Three-spin clusters in a Heisenberg magnet on a sawtooth ring of three triangles

Site i has spin sᵢ and spin vector Sᵢ (ħ = 1). Enclose the lowest eigenvalue E₀ of
  (a) H = 3S₁·S₂ + 2S₁·S₃ + 2S₁·S₅ + 3S₁·S₆ + 3S₂·S₃ + 3S₃·S₄ + 2S₃·S₅ + 3S₄·S₅ + 3S₅·S₆, with all spins 1/2
  (b) H = 2S₁·S₂ + 3S₁·S₃ + 3S₁·S₅ + 2S₁·S₆ + 2S₂·S₃ + 2S₃·S₄ + 3S₃·S₅ + 2S₄·S₅ + 2S₅·S₆, with all spins 1/2
  (c) H = S₁·S₂ + S₁·S₃ + S₁·S₅ + S₁·S₆ + S₂·S₃ + S₃·S₄ + S₃·S₅ + S₄·S₅ + S₅·S₆, with all spins 1/2
  (d) H = 3S₁·S₂ + S₁·S₃ + S₁·S₅ + 3S₁·S₆ + 3S₂·S₃ + 3S₃·S₄ + S₃·S₅ + 3S₄·S₅ + 3S₅·S₆, with all spins 1/2

(a) Giving each term its own lowest eigenvalue, E₀ ≥ −18. On the doublets of three spins ½, the swaps 2Sᵢ·Sⱼ + ½ act as reflections in mirrors 60° apart. So a cluster with couplings u, v, w has the levels −(u + v + w)/4 ± R/2, with R² = u² + v² + w² − uv − uw − vw, and a quartet at (u + v + w)/4. Split H into these parts:
  2S₁·S₂ + 2S₁·S₃ + 2S₂·S₃ has R² = 4 + 4 + 4 − 4 − 4 − 4 = 0, minimum −3/2
  S₁·S₂ + S₁·S₆ has R² = 1 + 1 − 1 = 1, minimum −1
  2S₁·S₅ + 2S₁·S₆ + 2S₅·S₆ has R² = 0, minimum −3/2
  S₂·S₃ + S₃·S₄ has R² = 1, minimum −1
  2S₃·S₄ + 2S₃·S₅ + 2S₄·S₅ has R² = 0, minimum −3/2
  S₄·S₅ + S₅·S₆ has R² = 1, minimum −1
The shared terms add up: 2 + 1 = 3 for S₁·S₂, S₂·S₃, S₅·S₆, S₄·S₅; 1 + 2 = 3 for S₁·S₆, S₃·S₄. So E₀ ≥ −15/2 = −7.5.

For an upper bound, take a + b, where a = (1,2)(3,4)(5,6), b = (1,6)(2,3)(4,5) are products of singlets (↑↓ − ↓↑)/√2. Between two of them, Sᵢ·Sⱼ is −3/4 or 3/4 times the overlap if their bonds link i to j in an odd or even number of steps, and otherwise 0. So
  ⟨a|H|a⟩ = (3/4)(−3 − 3 − 3) = −27/4
  ⟨a|b⟩ = 1/4, ⟨a|H|b⟩ = (3/16)(−3 + 2 + 2 − 3 − 3 − 3 + 2 − 3 − 3) = −9/4
  ⟨b|H|b⟩ = (3/4)(−3 − 3 − 3) = −27/4
and ⟨H⟩ = [−27/4 + 2·(−9/4) − 27/4]/[1 + 2·(1/4) + 1] = −36/5 = −7.2.

Hence −7.5 ≤ E₀ ≤ −7.2, a gap of 4.2% of the trial energy's depth below the spectrum's mean (at 0). Numerically (uncertified) E₀ ≈ −7.2426, so the lower bound has 86% of the slack.

(b) Term by term, E₀ ≥ −63/4. Split H into these parts:
  2S₁·S₂ + 2S₁·S₃ + 2S₂·S₃ has R² = 0, minimum −3/2
  S₁·S₃ + S₁·S₅ + S₃·S₅ has R² = 1 + 1 + 1 − 1 − 1 − 1 = 0, minimum −3/4
  2S₁·S₅ + 2S₁·S₆ + 2S₅·S₆ has R² = 0, minimum −3/2
  2S₃·S₄ + 2S₃·S₅ + 2S₄·S₅ has R² = 0, minimum −3/2
Here 2 + 1 = 3 for S₁·S₃; 1 + 2 = 3 for S₁·S₅, S₃·S₅. So E₀ ≥ −21/4 = −5.25.

For an upper bound, take a − b, where a = (1,2)(3,4)(5,6), b = (1,6)(2,3)(4,5). So
  ⟨a|H|a⟩ = (3/4)(−2 − 2 − 2) = −9/2
  ⟨a|b⟩ = 1/4, ⟨a|H|b⟩ = (3/16)(−2 + 3 + 3 − 2 − 2 − 2 + 3 − 2 − 2) = −9/16
  ⟨b|H|b⟩ = (3/4)(−2 − 2 − 2) = −9/2
and ⟨H⟩ = [−9/2 − 2·(−9/16) − 9/2]/[1 − 2·(1/4) + 1] = −21/4 = −5.25. The bounds meet, so E₀ = −21/4 = −5.25.

(c) Term by term, E₀ ≥ −27/4. Split H into these parts:
  S₁·S₂ + S₁·S₃ + S₂·S₃ has R² = 0, minimum −3/4
  S₁·S₅ + S₁·S₆ + S₅·S₆ has R² = 0, minimum −3/4
  S₃·S₄ + S₃·S₅ + S₄·S₅ has R² = 0, minimum −3/4
So E₀ ≥ −9/4 = −2.25.

For an upper bound, take the state with
  the singlets S₁·S₆ = S₂·S₃ = S₄·S₅ = −3/4
A bond between separate factors of the state gives ⟨Sᵢᶻ⟩⟨Sⱼᶻ⟩. This gives ⟨H⟩ = −3/4 − 3/4 − 3/4 = −9/4 = −2.25. The bounds meet, so E₀ = −9/4 = −2.25.

(d) Term by term, E₀ ≥ −63/4. Split H into these parts:
  S₁·S₂ + S₁·S₃ + S₂·S₃ has R² = 0, minimum −3/4
  2S₁·S₂ + 2S₁·S₆ has R² = 4 + 4 − 4 = 4, minimum −2
  S₁·S₅ + S₁·S₆ + S₅·S₆ has R² = 0, minimum −3/4
  2S₂·S₃ + 2S₃·S₄ has R² = 4, minimum −2
  S₃·S₄ + S₃·S₅ + S₄·S₅ has R² = 0, minimum −3/4
  2S₄·S₅ + 2S₅·S₆ has R² = 4, minimum −2
Here 1 + 2 = 3 for S₁·S₂, S₂·S₃, S₅·S₆, S₄·S₅; 2 + 1 = 3 for S₁·S₆, S₃·S₄. So E₀ ≥ −33/4 = −8.25.

For an upper bound, take 4a + 4b − c, where a = (1,2)(3,4)(5,6), b = (1,6)(2,3)(4,5), c = (1,4)(2,5)(3,6). Between two of them, Sᵢ·Sⱼ is −3/4 or 3/4 times the overlap if their bonds link i to j in an odd or even number of steps, and otherwise 0. So
  ⟨a|H|a⟩ = (3/4)(−3 − 3 − 3) = −27/4
  ⟨a|b⟩ = 1/4, ⟨a|H|b⟩ = (3/16)(−3 + 1 + 1 − 3 − 3 − 3 + 1 − 3 − 3) = −45/16
  ⟨a|c⟩ = −1/4, ⟨a|H|c⟩ = (−3/16)(−3 + 1 + 1 − 3 − 3 − 3 + 1 − 3 − 3) = 45/16
  ⟨b|H|b⟩ = (3/4)(−3 − 3 − 3) = −27/4
  ⟨b|c⟩ = −1/4, ⟨b|H|c⟩ = (−3/16)(−3 + 1 + 1 − 3 − 3 − 3 + 1 − 3 − 3) = 45/16
  ⟨c|H|c⟩ = (3/4)(0) = 0
and ⟨H⟩ = [16·(−27/4) + 32·(−45/16) − 8·(45/16) + 16·(−27/4) − 8·(45/16)]/[16 + 32·(1/4) − 8·(−1/4) + 16 − 8·(−1/4) + 1] = −39/5 = −7.8.

Hence −8.25 ≤ E₀ ≤ −7.8, a gap of 5.8% of the trial energy's depth below the spectrum's mean (at 0). Numerically E₀ ≈ −7.8023, so the lower bound has over 99% of the slack.